Certifying the spin gap of a C₁₂H₁₂ non-Kekulé diradical with one square in the Hubbard model

The molecule is C₁₂H₁₂, with the SMILES [CH2]C(=C)C(=C)C=CC1=C([CH2])C=C1. Its 12 carbons, numbered in that order, have one π orbital each, and the 12 bonds are 1–2–3, 4–5, 6–7–8–9–10, 11–12, 2–4, 4–6, 8–12 and 9–11. The Hamiltonian is H = −t Σ hᵢⱼ + U Σ nᵢ↑nᵢ↓, where hᵢⱼ = Σσ (c†ᵢσ cⱼσ + h.c.) hops along a bond. Here t = 1 and U = 2, so energies are in units of t.

For 12 π electrons in this finite lattice model, E(S) is the lowest energy with total spin S. Which spin lies lowest, and by how much?

Bounds are rounded outwards (lower ones down, upper ones up). Gaps and ratios come from the rounded numbers.

The Hückel levels are ±2.301, ±2.026, ±1.272, ±0.783, ±0.609 and 0 (twice), so 12 free electrons leave an open shell, with two in the two orbitals at 0. That level is spanned by |1⟩ − |3⟩ and |5⟩ − |6⟩ + |8⟩ − |11⟩, which share no atom. Atoms 1, 3, 4, 7, 9 and 12 form one sublattice, against six in the other, so Lieb's theorem gives S = 0, but not the size of the gap. The table has the first four of the seven possible spins.

S | multiplets | free electrons | E(S) ≤ (Lanczos vector)
0 | 226,512 | −13.98 | −9.3553
1 | 382,239 | −13.98 | −9.3275
2 | 196,625 | −12.76 | −8.5379
3 | 44,044 | −11.20 | −7.5658

The trial states suggest Δ = E(1) − E(0) ≈ 0.0278, but a positive lower bound on Δ needs a lower bound on E(1) above −9.3553. We minimize ⟨H⟩ over moments for which ⟨A†B⟩ is a positive semidefinite matrix, and verify the dual solution in interval arithmetic. The sector enters as ⟨A†Z⟩ = 0 for Z = Σnᵢ − 12 and the total Sᶻ − S and S⁺, which annihilate a multiplet's top state. Moments are averaged over particle–hole conjugation and the symmetry (1↔3). Rung 0 draws A and B from 1, cᵢσ, nᵢ, nᵢ↑nᵢ↓, cᵢ↑cᵢ↓ and the spins Sᵢ, and each later rung adds a family, all together with adjoints, spin-rotated images and i ↔ j.

rung | added | moments | seconds | E(0) ≥ | E(1) ≥ | Δ ≥ | Δ ≤
0 | – | 265 and 469 | 0.4 | −13.9818 | −13.9818 | −4.6265 | 4.6543
1 | nᵢ↓cᵢ↑ on the 12 atoms | 346 and 636 | 0.6 | −10.0501 | −9.8233 | −0.4680 | 0.7226
2 | Sᶻᵢcⱼ↑ + S⁻ᵢcⱼ↓ on the 12 bonds | 643 and 1274 | 2.2 | −9.6319 | −9.5254 | −0.1701 | 0.3044
3 | Sᶻᵢcₖ↑ + S⁻ᵢcₖ↓ on the 14 pairs i, k two bonds apart | 1228 and 2497 | 10 | −9.4967 | −9.4449 | −0.0896 | 0.1692
4 | c†ⱼ↓cᵢ↑cᵢ↓ on the 12 bonds | 1880 and 3859 | 34 | −9.4904 | −9.4375 | −0.0822 | 0.1629

No rung proves Δ > 0: the last leaves 0.1100 between the bounds on E(1), which is 4.0 times the expected gap. The differences of each rung's two lower bounds, 0.2268, 0.1065, 0.0518 and 0.0529 from rung 1 on, are only estimates. At rung 2, a rotation-invariant mixture with only ⟨S²⟩ ≥ 2 has 643 moments and gives E(1) ≥ −9.6327, a loss of 0.1073. Keeping Sᶻ = 1 but dropping the condition on S⁺ gives −9.5260, a loss of 0.0006.

Some uncertified moments at rung 4, beside the symmetry-averaged trial states', are:

moment | S = 0, optimum | S = 0, trial | S = 1, optimum | S = 1, trial
⟨Sᶻ₁⟩ | 0.000 | 0.000 | 0.282 | 0.281
⟨Sᶻ₂⟩ | 0.000 | 0.000 | −0.057 | −0.059
⟨Sᶻ₄⟩ | 0.000 | 0.000 | −0.018 | −0.032
⟨Sᶻ₅⟩ | 0.000 | 0.000 | 0.143 | 0.141
⟨Sᶻ₆⟩ | 0.000 | 0.000 | 0.129 | 0.159
⟨Sᶻ₇⟩ | 0.000 | 0.000 | −0.035 | −0.058
⟨Sᶻ₈⟩ | 0.000 | 0.000 | 0.132 | 0.163
⟨Sᶻ₉⟩ | 0.000 | 0.000 | −0.012 | −0.019
⟨h₁₂⟩ | 1.207 | 1.210 | 1.208 | 1.221
⟨h₂₄⟩ | 0.724 | 0.711 | 0.704 | 0.666
⟨h₄₅⟩ | 1.352 | 1.374 | 1.357 | 1.418
⟨h₄₆⟩ | 0.994 | 0.970 | 0.988 | 0.950
⟨h₆₇⟩ | 1.241 | 1.233 | 1.247 | 1.256
⟨h₇₈⟩ | 1.188 | 1.190 | 1.169 | 1.165
⟨h₈₉⟩ | 0.643 | 0.624 | 0.642 | 0.626
⟨h₈,₁₂⟩ | 0.914 | 0.884 | 0.916 | 0.897
electrons per orbital at −0.783 | 1.874 | 1.868 | 1.865 | 1.878
electrons per orbital at −0.609 | 1.841 | 1.850 | 1.828 | 1.853
electrons per orbital at 0.000 | 1.000 | 1.000 | 1.000 | 1.000
electrons per orbital at 0.609 | 0.159 | 0.150 | 0.172 | 0.147

For other values of U the first rungs give these lower bounds on Δ.

U | E(0) ≤ | E(1) ≤ | difference | rung 1 | rung 2 | rung 3
1 | −11.422 | −11.411 | 0.011 | −0.157 | −0.063 | −0.032
4 | −6.492 | −6.452 | 0.040 | −0.914 | −0.348 | −0.168
8 | −3.774 | −3.747 | 0.027 | −0.987 | −0.390 | −0.141
16 | −1.986 | −1.972 | 0.014 | −0.669 | −0.256 | −0.065